Five particles with a Coulomb-plus-linear potential in two dimensions: the lowest level of each permutation symmetry

Five particles of equal mass move in the two-dimensional continuum at zero total momentum, with H = Σpᵢ²/2m + Σv(rᵢⱼ) over 10 pairs and v(r) = r − 0.5/r. Units are ħ = m = 1. Functions of their positions are sorted by Young diagrams, from the symmetric [5] to the antisymmetric [1,1,1,1,1]. Bound the bottom E of the spectrum for each diagram. Which orderings follow?

Bounds and ranges are rounded outwards (lower ends down, upper ends up). Gaps come from the printed numbers.

Pairs. At zero total momentum H is the sum over pairs of ap² + v with a = 2/5 (Hall–Post), so an even pair is above that operator's lowest even level, and an odd pair above its lowest odd one. These are at least 0.017 and 1.664. On average, even pairs outnumber odd ones by the diagram's content, Σ(column − row).
Stars. H is also half the sum, over each choice of a central particle, of the others moving independently around it in ap² + v with a = 1/4 (Lévy-Leblond). They must fill its levels as if each column of the diagram were one kind of fermion. Let Fₙ be the sum of the lowest n states; labels such as 1p count the levels within a partial wave. A column of length n then contributes [(5 − n)Fₙ + nFₙ₋₁]/2. The lowest states are at or above −0.557 (1s), 1.268 (1p ×2) and 1.608 (2s).
diagram | content | even, odd pairs | pairs: E ≥
[5] | 10 | 10, 0 | 0.17
[4,1] | 5 | 7.5, 2.5 | 4.28
[3,2] | 2 | 6, 4 | 6.75
[3,1,1] | 0 | 5, 5 | 8.40
[2,2,1] | −2 | 4, 6 | 10.05
[2,1,1,1] | −5 | 2.5, 7.5 | 12.52
[1,1,1,1,1] | −10 | 0, 10 | 16.64
Stars beat pairs for none of these; for [1,1,1,1,1] they give 2.5 F₄ ≥ 8.96.

Upper bounds come from one determinant for each column, a product that has exactly that symmetry because the columns fill nested sets of oscillator orbitals, the lowest being exp(−r²/2s), filled in the order x, y, xx, xy, …. With Q quanta, their internal kinetic energy is (Q + 4)/2s, and their potential energy is a sum of Talmi integrals Iₖ, the means of v in the densities r²ᵏ exp(−r²/2s). As v is concave in r², any tangent α + λr² lies above it, and that solvable problem bounds E from the same side (envelope theory). The gap to the best lower bound is relative to the trial state's kinetic energy.
diagram | Q | ⟨V⟩ | s | E ≤ | envelope: E ≤ | gap
[5] | 0 | 10I₀ | 0.205 | 1.60 | 7.95 | 15%
[4,1] | 1 | (15/2)I₀ + (5/2)I₁ | 0.281 | 6.03 | 11.15 | 20%
[3,2] | 2 | (23/4)I₀ + (7/2)I₁ + (3/4)I₂ | 0.344 | 9.53 | 13.89 | 32%
[3,1,1] | 2 | 5I₀ + 5I₁ | 0.349 | 9.90 | 13.89 | 17%
[2,2,1] | 3 | (7/2)I₀ + (11/2)I₁ + I₂ | 0.403 | 12.99 | 16.34 | 34%
[2,1,1,1] | 4 | (19/8)I₀ + (15/2)I₁ − (17/8)I₂ + (9/4)I₃ | 0.448 | 15.50 | 18.58 | 33%
[1,1,1,1,1] | 6 | (79/8)I₁ − (19/4)I₂ + (39/8)I₃ | 0.524 | 20.53 | 22.64 | 41%

What follows. The bounds order 19 of the 21 pairs of diagrams, through chains of these steps: [5] is below [4,1]; [4,1] is below [3,2] and [3,1,1]; [3,2] and [3,1,1] are below [2,2,1] and [2,1,1,1]; [2,2,1] and [2,1,1,1] are below [1,1,1,1,1]. The step from [5] to [4,1] costs between 2.6 and 5.9.